The spectral gap from a supersymmetric partner

(a) On the line let W = x³/2 + x² + 3x and H₋ = −d²/dx² + W² − W′. Bound the gap Δ above its ground state.
(b) As in (a), with W = x³/2 + 3x²/2 + 3x.
(c) As in (a), with W = x³/2 + 2x² + 3x.

Bounds are rounded outwards (lower ones down, upper ones up). Percentages come from the rounded numbers as printed.

(a) With Q = d/dx + W, H₋ = Q†Q annihilates the normalizable exp(−∫W). QQ† has the same spectrum without that zero, so Δ is the lowest level of H = QQ† = −d²/dx² + V, with V = W² + W′. Here V = x⁶/4 + x⁵ + 4x⁴ + 6x³ + 21x²/2 + 2x + 3.

As H = H₋ + 2W′ and
  2W′ − 14/3 = 3x² + 4x + 4/3 = 3(x + 2/3)² ≥ 0
the Bakry–Émery bound is Δ ≥ 14/3 > 4.666.

For real w(x), integrating ‖ψ′ + wψ‖² by parts gives H = A†A + U, with A = d/dx + w and U = V + w′ − w². As A†A ≥ 0, Δ ≥ inf U, and a number lies under U if the difference can be written with no negative term.

With w = ax, U = x⁶/4 + x⁵ + 4x⁴ + 6x³ + (21/2 − a²)x² + 2x + a + 3, and inf U is largest near a = 2.38. For w = 5x/2,
  w′ = 5/2 and w² = 25x²/4
  U = x⁶/4 + x⁵ + 4x⁴ + 6x³ + 17x²/4 + 2x + 11/2
  U − 29/6 = (3/2)(x + 2/3)² + x²(x + 1)²[(1/4)(x + 1)² + 5/2] ≥ 0
so Δ ≥ 29/6 > 4.833.

With w = bx + a, U = x⁶/4 + x⁵ + 4x⁴ + 6x³ + (21/2 − b²)x² + (2 − 2ab)x − a² + b + 3, and inf U is largest near a = 0.405 and b = 2.84. For w = 11x/4 + 1/3,
  w′ = 11/4 and w² = 121x²/16 + 11x/6 + 1/9
  U = x⁶/4 + x⁵ + 4x⁴ + 6x³ + 47x²/16 + x/6 + 203/36
  U − 28/5 = x²(x + 1)²[(1/4)(x + 1)² + 5/2] + (3/16)(x + 4/9)² + 1/540 ≥ 0
so Δ ≥ 28/5 = 5.6.

No orthogonality is needed for an upper bound on the partner. Take ψ = (1 − 2x/3)φ with φ = e^(−3x²/2), so that ψ′/φ = 2x² − 3x − 2/3. Averaging over the normalized φ², x is Gaussian with mean 0 and variance 1/6, so ⟨x⟩ = 0, ⟨x²⟩ = 1/6, ⟨x³⟩ = 0, ⟨x⁴⟩ = 1/12, ⟨x⁵⟩ = 0, ⟨x⁶⟩ = 5/72, ⟨x⁷⟩ = 0 and ⟨x⁸⟩ = 35/432. Then
  norm = ⟨4x²/9 − 4x/3 + 1⟩ = 2/27 + 1 = 29/27
  kinetic = ⟨4x⁴ − 12x³ + 19x²/3 + 4x + 4/9⟩ = 1/3 + 19/18 + 4/9 = 11/6
  potential = ⟨x⁸/9 + x⁷/9 + 25x⁶/36 − 5x⁵/3 + 2x⁴/3 − 64x³/9 + 55x²/6 − 2x + 3⟩ = 35/3888 + 125/2592 + 1/18 + 55/36 + 3 = 36085/7776
and Δ ≤ (11/6 + 36085/7776)/(29/27) = 50341/8352 < 6.028.

So 5.600 ≤ Δ ≤ 6.028, a gap of 7.1% of Δ itself. Numerically (uncertified) Δ ≈ 6.0180. On the same scale the lower bounds 4.666, 4.833 and 5.600 miss it by 22%, 20% and 6.9%, and the upper by 0.17%.

(b) Here V = x⁶/4 + 3x⁵/2 + 21x⁴/4 + 9x³ + 21x²/2 + 3x + 3.

As H = H₋ + 2W′ and
  2W′ − 3 = 3x² + 6x + 3 = 3(x + 1)² ≥ 0
the Bakry–Émery bound is Δ ≥ 3.

With w = ax, U = x⁶/4 + 3x⁵/2 + 21x⁴/4 + 9x³ + (21/2 − a²)x² + 3x + a + 3, and inf U is largest near a = 1.72. For w = 3x/2,
  w′ = 3/2 and w² = 9x²/4
  U = x⁶/4 + 3x⁵/2 + 21x⁴/4 + 9x³ + 33x²/4 + 3x + 9/2
  U − 5993/1458 = (x + 1/3)²[(1/4)x²(x + 8/3)² + (23/9)(x + 7/6)² + 1/36] + 31x²/108 ≥ 0
so Δ ≥ 5993/1458 > 4.110.

Take ψ = φ = e^(−3(x + 1/3)²/2), so that ψ′/φ = −3x − 1. Averaging over the normalized φ², x is Gaussian with mean −1/3 and variance 1/6, so ⟨x⟩ = −1/3, ⟨x²⟩ = 5/18, ⟨x³⟩ = −11/54, ⟨x⁴⟩ = 67/324, ⟨x⁵⟩ = −199/972 and ⟨x⁶⟩ = 1403/5832. Then
  kinetic = ⟨9x² + 6x + 1⟩ = 5/2 − 2 + 1 = 3/2
  potential = ⟨x⁶/4 + 3x⁵/2 + 21x⁴/4 + 9x³ + 21x²/2 + 3x + 3⟩ = 1403/23328 − 199/648 + 469/432 − 11/6 + 35/12 − 1 + 3 = 91493/23328
and Δ ≤ 3/2 + 91493/23328 < 5.423.

So 4.110 ≤ Δ ≤ 5.423, a gap of 24% of Δ itself. Numerically (uncertified) Δ ≈ 5.3608. On the same scale the lower bounds 3.000 and 4.110 miss it by 44% and 23%, and the upper by 1.2%.

(c) Here V = x⁶/4 + 2x⁵ + 7x⁴ + 12x³ + 21x²/2 + 4x + 3.

As H = H₋ + 2W′ and
  2W′ − 2/3 = 3x² + 8x + 16/3 = 3(x + 4/3)² ≥ 0
the Bakry–Émery bound is Δ ≥ 2/3 > 0.66.

With w = ax, U = x⁶/4 + 2x⁵ + 7x⁴ + 12x³ + (21/2 − a²)x² + 4x + a + 3, and inf U is largest near a = 0.558. For w = 2x/3,
  w′ = 2/3 and w² = 4x²/9
  U = x⁶/4 + 2x⁵ + 7x⁴ + 12x³ + 181x²/18 + 4x + 11/3
  U − 17/6 = (x + 4/3)²[(1/4)(x² + 8x/3 + 2/3)² + (8/9)(x + 5/12)² + 5/141] + (32/423)(x + 143/72)² ≥ 0
so Δ ≥ 17/6 > 2.83.

Take ψ = φ = e^(−(x + 5/6)²), so that ψ′/φ = −2x − 5/3. Averaging over the normalized φ², x is Gaussian with mean −5/6 and variance 1/4, so ⟨x⟩ = −5/6, ⟨x²⟩ = 17/18, ⟨x³⟩ = −65/54, ⟨x⁴⟩ = 1109/648, ⟨x⁵⟩ = −10225/3888 and ⟨x⁶⟩ = 50515/11664. Then
  kinetic = ⟨4x² + 20x/3 + 25/9⟩ = 34/9 − 50/9 + 25/9 = 1
  potential = ⟨x⁶/4 + 2x⁵ + 7x⁴ + 12x³ + 21x²/2 + 4x + 3⟩ = 50515/46656 − 10225/1944 + 7763/648 − 130/9 + 119/12 − 10/3 + 3 = 137251/46656
and Δ ≤ 1 + 137251/46656 < 3.95.

So 2.83 ≤ Δ ≤ 3.95, a gap of 29% of Δ itself. Numerically (uncertified) Δ ≈ 3.858. On the same scale the lower bounds 0.66 and 2.83 miss it by 83% and 27%, and the upper by 2.4%.